Two-electron density-matrix bounds for CH₃SiH₂, (7e, 7o)

The model geometry is Cs, with these bond lengths in Å: Si–C 1.89; C–H1 1.10; C–H2, C–H3 1.10; Si–H4, Si–H5 1.50. Angles: H1–C–Si 111°, H2–C–Si 111°, H4–Si–C 112°. Dihedrals: H1–C–Si–H4 61°, H2–C–Si–H4 −179°, H3–C–Si–H4 −59°. H is the Coulomb Hamiltonian of 7 electrons in the 7 natural orbitals of a ²A′ CASSCF/cc-pVDZ solution, with 9 inner orbitals (7 a′, 2 a″) kept full. This finite model is defined by its integrals in double precision, and its lower bounds say nothing about the continuum.

Orbitals (Cs labels; main atomic weights):
1 (a′): σ(C–H); C 2s 31%, H2/H3 1s 30%, C 2p 22%
2 (a′): σ(C–H1); C 2p 56%, H1 1s 28%
3 (a″): σ(C–H2, C–H3); C 2p 56%, H2/H3 1s 44%
4 (a′): on Si; Si 3p 76%, Si 3s 16%
5 (a′): σ*(C–H); C 2s 34%, H2/H3 1s 30%, H1 1s 21%
6 (a′): σ*(C–H1); C 2p 39%, H1 1s 30%
7 (a″): σ*(C–H2, C–H3); H2/H3 1s 52%, C 2p 39%

The determinant Φ with occupations |2221000⟩ and unpaired spins up lies at −329.6698 hartree. E is H's lowest doublet eigenvalue, in millihartree (mEh) from there, and −E will be called the correlation energy. How closely does each positivity condition bound E, and what does it forbid?

Energy bounds are rounded outwards (lower ones down, upper ones up). The gaps and percentages that follow come from the printed numbers, and are rounded down where marked ≥.

⟨H⟩ is linear in the one- and two-electron density matrices (the moments), so its minimum under conditions that every state obeys is a lower bound, here certified in interval arithmetic. The minimizing moments are called the optimum. With annihilators a, occupations n = a†a and their total N, ⟨B†B⟩ ≥ 0 for any linear combination B of monomials aa (D), a†a† (Q) or a†a (G). For aaa (T1) or a†aa (T2), the three-electron terms cancel in ⟨B†B + BB†⟩ ≥ 0. With S_z = S = 1/2, the sum rules are ⟨X(N↑ − 4)⟩ = ⟨X(N↓ − 3)⟩ = ⟨XS₊⟩ = 0 for X = 1 or a†a. They fix 6 ↑↑, 12 ↑↓ and 3 ↓↓ electron pairs, and 3, 12 and 6 hole pairs. The 923 distinct moments fill blocks of these sizes.
operators | A′ | A″
D, Q, ΔS_z = 0 | 29 | 20
D, Q, ΔS_z = ±1 | 11 | 10
G, ΔS_z = 0 | 58 | 40
G, ΔS_z = ±1 | 29 | 20
T1, ΔS_z = ±1/2 | 75 | 72
T1, ΔS_z = ±3/2 | 15 | 20
T2, ΔS_z = ±1/2 | 260 | 230
T2, ΔS_z = ±3/2 | 75 | 72

H couples Φ by V = 145 mEh to a function with occupations |1121110⟩ that lies Δ = 2138 above it, so those two alone reach about Δ/2 − √(V² + Δ²/4) = −9.8. Full CI (404 ²A′ functions) gives a state Ψ with the leading weights |2221000⟩ 0.971, |1121110⟩ 0.0049, |1211101⟩ 0.0047, |2201002⟩ 0.0041, |2021020⟩ 0.0037, |2111011⟩ 0.0036 and occupations 1.983, 1.979, 1.979, 1.000, 0.020, 0.019, 0.019. Ψ proves E ≤ −56.0087 and is numerically exact, so a lower bound's gap to that is its own slack. Among cheaper upper bounds, CISD (89 functions) gives −54.68, CISDT (239 functions) gives −54.82 and CISDTQ (361 functions) gives −55.9953, with excitations counted by orbital occupations.

In the ladder, Pauli caps each spin orbital at one electron. An eigenvalue is the least value of a condition's mean square over B with coefficients of norm 1, and the last column has those below −10⁻⁵ of the next two conditions, at each optimum.
conditions | E ≥ | gap | gap over −E | seconds | eigenvalues
D | −1933 | 1876.9913 | 3351% | 0.6 | Q −1.7, G −5.4
D+Pauli | −1234 | 1177.9913 | 2103% | 0.7 | Q −0.97, G −2.4
DQ | −216.1 | 160.0913 | 286% | 0.8 | G −0.56, T1 −0.10
DG | −61.29 | 5.2813 | 9.4% | 1.1 | Q −0.017, T1 −0.017
DQG | −59.54 | 3.5313 | 6.3% | 1.4 | T1 −0.0029, T2 −0.0038
DQG+T1 | −56.650 | 0.6413 | 1.1% | 2.0 | T2 −0.00052
DQG+T2 | −56.0777 | 0.0690 | 0.12% | 11 | –
DQG+T1+T2 | −56.0777 | 0.0690 | 0.12% | 12 | –

D alone lets orbital 1 [σ(C–H)] hold 3.35 electrons, and Pauli closes 37% of the D gap.

The D+Pauli optimum violates Q, for example on orbitals 1 [σ(C–H)] and 3 [σ(C–H2, C–H3)]. Take B₁ = a†₃↑a†₃↓ and B₂ = a†₁↑a†₁↓.
rounded mean of | Ψ | D+Pauli
B₁†B₁ = (1−n₃↑)(1−n₃↓) = 1 − n₃↑ − n₃↓ + n₃↑n₃↓ | 0.006 | 0.689
B₂†B₂ = (1−n₁↑)(1−n₁↓) = 1 − n₁↑ − n₁↓ + n₁↑n₁↓ | 0.003 | 0.473
B₁†B₂ = a₃↓a₃↑a†₁↑a†₁↓ = a†₁↑a†₁↓a₃↓a₃↑ | 0.003 | −1.318
In the last column the cross term's size exceeds the Cauchy–Schwarz limit √(0.689×0.473) = 0.571. For B = B₁ + B₂, ⟨B†B⟩ = 0.689 + 0.473 − 2×1.318 = −1.474, against 0.015 in Ψ. In all, Q closes 86% of the D+Pauli gap. Imposing this 2×2 block alone gives E ≥ −1209, or 2.5% of the gain from Q. All of Q on these 2 orbitals gives E ≥ −1155, or 7.8% of that gain.

The DQ optimum violates G, for example on orbitals 1 [σ(C–H)], 3 [σ(C–H2, C–H3)], 5 [σ*(C–H)] and 7 [σ*(C–H2, C–H3)]. Take B₁ = a†₇↑a₃↑, B₂ = a†₃↓a₇↓ and B₃ = a†₁↑a₅↑.
rounded mean of | Ψ | DQ
B₁†B₁ = n₃↑(1−n₇↑) = n₃↑ − n₃↑n₇↑ | 0.988 | 0.962
B₂†B₂ = (1−n₃↓)n₇↓ = n₇↓ − n₃↓n₇↓ | 0.008 | 0.038
B₃†B₃ = (1−n₁↑)n₅↑ = n₅↑ − n₁↑n₅↑ | 0.006 | 0.038
B₁†B₂ = a†₃↑a₇↑a†₃↓a₇↓ = a†₃↑a†₃↓a₇↓a₇↑ | −0.065 | −0.201
B₁†B₃ = a†₃↑a₇↑a†₁↑a₅↑ = a†₁↑a†₃↑a₇↑a₅↑ | 0.014 | 0.189
B₂†B₃ = a†₇↓a₃↓a†₁↑a₅↑ = −a†₁↑a†₇↓a₅↑a₃↓ | −0.003 | 0.000
For B = B₁ + 2B₂ − 2B₃, the last column gives ⟨B†B⟩ = 0.962 + 4×0.038 + 4×0.038 − 4×0.201 − 4×0.189 − 8×0.000 = −0.294, against 0.752 in Ψ. In all, G closes 98% of the DQ gap. Imposing this 3×3 block alone gives E ≥ −208.2, or 5.0% of the gain from G. All of G on these 4 orbitals gives E ≥ −172.1, or 28% of that gain.

The DG optimum violates Q, for example on orbitals 1 [σ(C–H)] and 5 [σ*(C–H)]. Take B₁ = a†₅↑a†₅↓ and B₂ = a†₁↑a†₁↓.
rounded mean of | Ψ | DG
B₁†B₁ = (1−n₅↑)(1−n₅↓) = 1 − n₅↑ − n₅↓ + n₅↑n₅↓ | 0.9845 | 0.9862
B₂†B₂ = (1−n₁↑)(1−n₁↓) = 1 − n₁↑ − n₁↓ + n₁↑n₁↓ | 0.0031 | 0.0012
B₁†B₂ = a₅↓a₅↑a†₁↑a†₁↓ = a†₁↑a†₁↓a₅↓a₅↑ | −0.0491 | −0.0614
In the last column the cross term's size exceeds the Cauchy–Schwarz limit √(0.9862×0.0012) = 0.0344. For B = B₁ + 11B₂, ⟨B†B⟩ = 0.9862 + 121×0.0012 − 22×0.0614 = −0.2194, against 0.2794 in Ψ. In all, Q closes 33% of the DG gap. Imposing this 2×2 block alone gives E ≥ −61.22, or 4.0% of the gain from Q. All of Q on these 2 orbitals gives E ≥ −61.22, or 4.0% of that gain.

The DQG optimum violates T1, for example on orbitals 1 [σ(C–H)], 5 [σ*(C–H)] and 6 [σ*(C–H1)]. Take B₁ = a₆↓a₆↑a₁↓ and B₂ = a₅↓a₅↑a₁↓ (braces are anticommutators).
rounded mean of | Ψ | DQG
{B₁†, B₁} = n₁↓n₆↑n₆↓ + (1−n₁↓)(1−n₆↑)(1−n₆↓) = 1 − n₁↓ − n₆↑ − n₆↓ + n₁↓n₆↑ + n₁↓n₆↓ + n₆↑n₆↓ | 0.0094 | 0.0098
{B₂†, B₂} = n₁↓n₅↑n₅↓ + (1−n₁↓)(1−n₅↑)(1−n₅↓) | 0.0025 | 0.0003
{B₁†, B₂} = [n₁↓ + (1−n₁↓)]a†₆↑a†₆↓a₅↓a₅↑ = a†₆↑a†₆↓a₅↓a₅↑ | 0.0031 | 0.0034
In the last column the cross term's size exceeds the Cauchy–Schwarz limit √(0.0098×0.0003) = 0.0017. For B = B₁ − 2B₂, ⟨B†B + BB†⟩ = 0.0098 + 4×0.0003 − 4×0.0034 = −0.0026, against 0.0070 in Ψ. In all, T1 closes 82% of the DQG gap. Imposing this 2×2 block alone gains next to nothing. All of T1 on these 3 orbitals gains next to nothing.

The DQG optimum violates T2, for example on orbitals 1 [σ(C–H)], 3 [σ(C–H2, C–H3)], 5 [σ*(C–H)], 6 [σ*(C–H1)] and 7 [σ*(C–H2, C–H3)]. Take B₁ = a†₆↓a₇↑a₁↑, B₂ = a†₅↓a₆↑a₃↑ and B₃ = a†₆↓a₅↑a₃↑, with {B₁†, B₂} = 0.
rounded mean of | Ψ | DQG
{B₁†, B₁} = n₁↑(1−n₆↓)n₇↑ + (1−n₁↑)n₆↓(1−n₇↑) = n₆↓ − n₁↑n₆↓ + n₁↑n₇↑ − n₆↓n₇↑ | 0.0084 | 0.0084
{B₂†, B₂} = n₃↑(1−n₅↓)n₆↑ + (1−n₃↑)n₅↓(1−n₆↑) | 0.0081 | 0.0079
{B₃†, B₃} = n₃↑n₅↑(1−n₆↓) + (1−n₃↑)(1−n₅↑)n₆↓ | 0.0068 | 0.0053
{B₁†, B₃} = [(1−n₆↓) + n₆↓]a†₁↑a†₇↑a₅↑a₃↑ = a†₁↑a†₇↑a₅↑a₃↑ | 0.0060 | 0.0067
{B₂†, B₃} = −[n₃↑ + (1−n₃↑)]a†₆↑a†₆↓a₅↓a₅↑ = −a†₆↑a†₆↓a₅↓a₅↑ | −0.0031 | −0.0034
For B = 2B₁ − B₂ − 3B₃, the last column gives ⟨B†B + BB†⟩ = 4×0.0084 + 0.0079 + 9×0.0053 − 12×0.0067 − 6×0.0034 = −0.0116, against 0.0123 in Ψ. In all, T2 closes 98% of the DQG gap. Imposing this 3×3 block alone gives E ≥ −59.52, or 0.6% of the gain from T2. All of T2 on these 5 orbitals gives E ≥ −58.46, or 31% of that gain.

T2 closes 89% of the DQG+T1 gap. Its eigenvalue −0.00052 at that optimum belongs to B = 0.34 a†₃↑a₅↑a₃↓ + 0.32 a†₂↑a₅↑a₂↓ − 0.22 n₅↑a₅↓ + 0.22 a†₁↑a₅↑a₁↓ − 0.19 n₃↓a₅↓ + …

The optima's moments, here and above, are uncertified. In this selection, n with no arrow counts both spins.
rounded mean of | Ψ | DQG+T1+T2 | DQG+T1 | DQG | DQ
n₁ | 1.983 | 1.983 | 1.983 | 1.981 | 1.925
n₂, n₃ | 1.979 | 1.979 | 1.979 | 1.978 | 1.924
n₄ | 1.000 | 1.000 | 1.000 | 1.000 | 1.000
n₅ | 0.020 | 0.020 | 0.020 | 0.019 | 0.076
n₆, n₇ | 0.019 | 0.019 | 0.020 | 0.022 | 0.076
a†₇↑a†₇↓a₃↓a₃↑ | −0.065 | −0.065 | −0.066 | −0.070 | −0.201
a†₆↑a†₆↓a₂↓a₂↑ | −0.062 | −0.062 | −0.063 | −0.065 | −0.196
a†₅↑a†₅↓a₁↓a₁↑ | −0.049 | −0.049 | −0.049 | −0.055 | −0.192

So −56.0777 ≤ E ≤ −56.0087. CISD provably holds at least 54.68/59.54 ≥ 91.8% of the correlation energy by DQG, and 54.68/56.0777 ≥ 97.5% by DQG+T1+T2.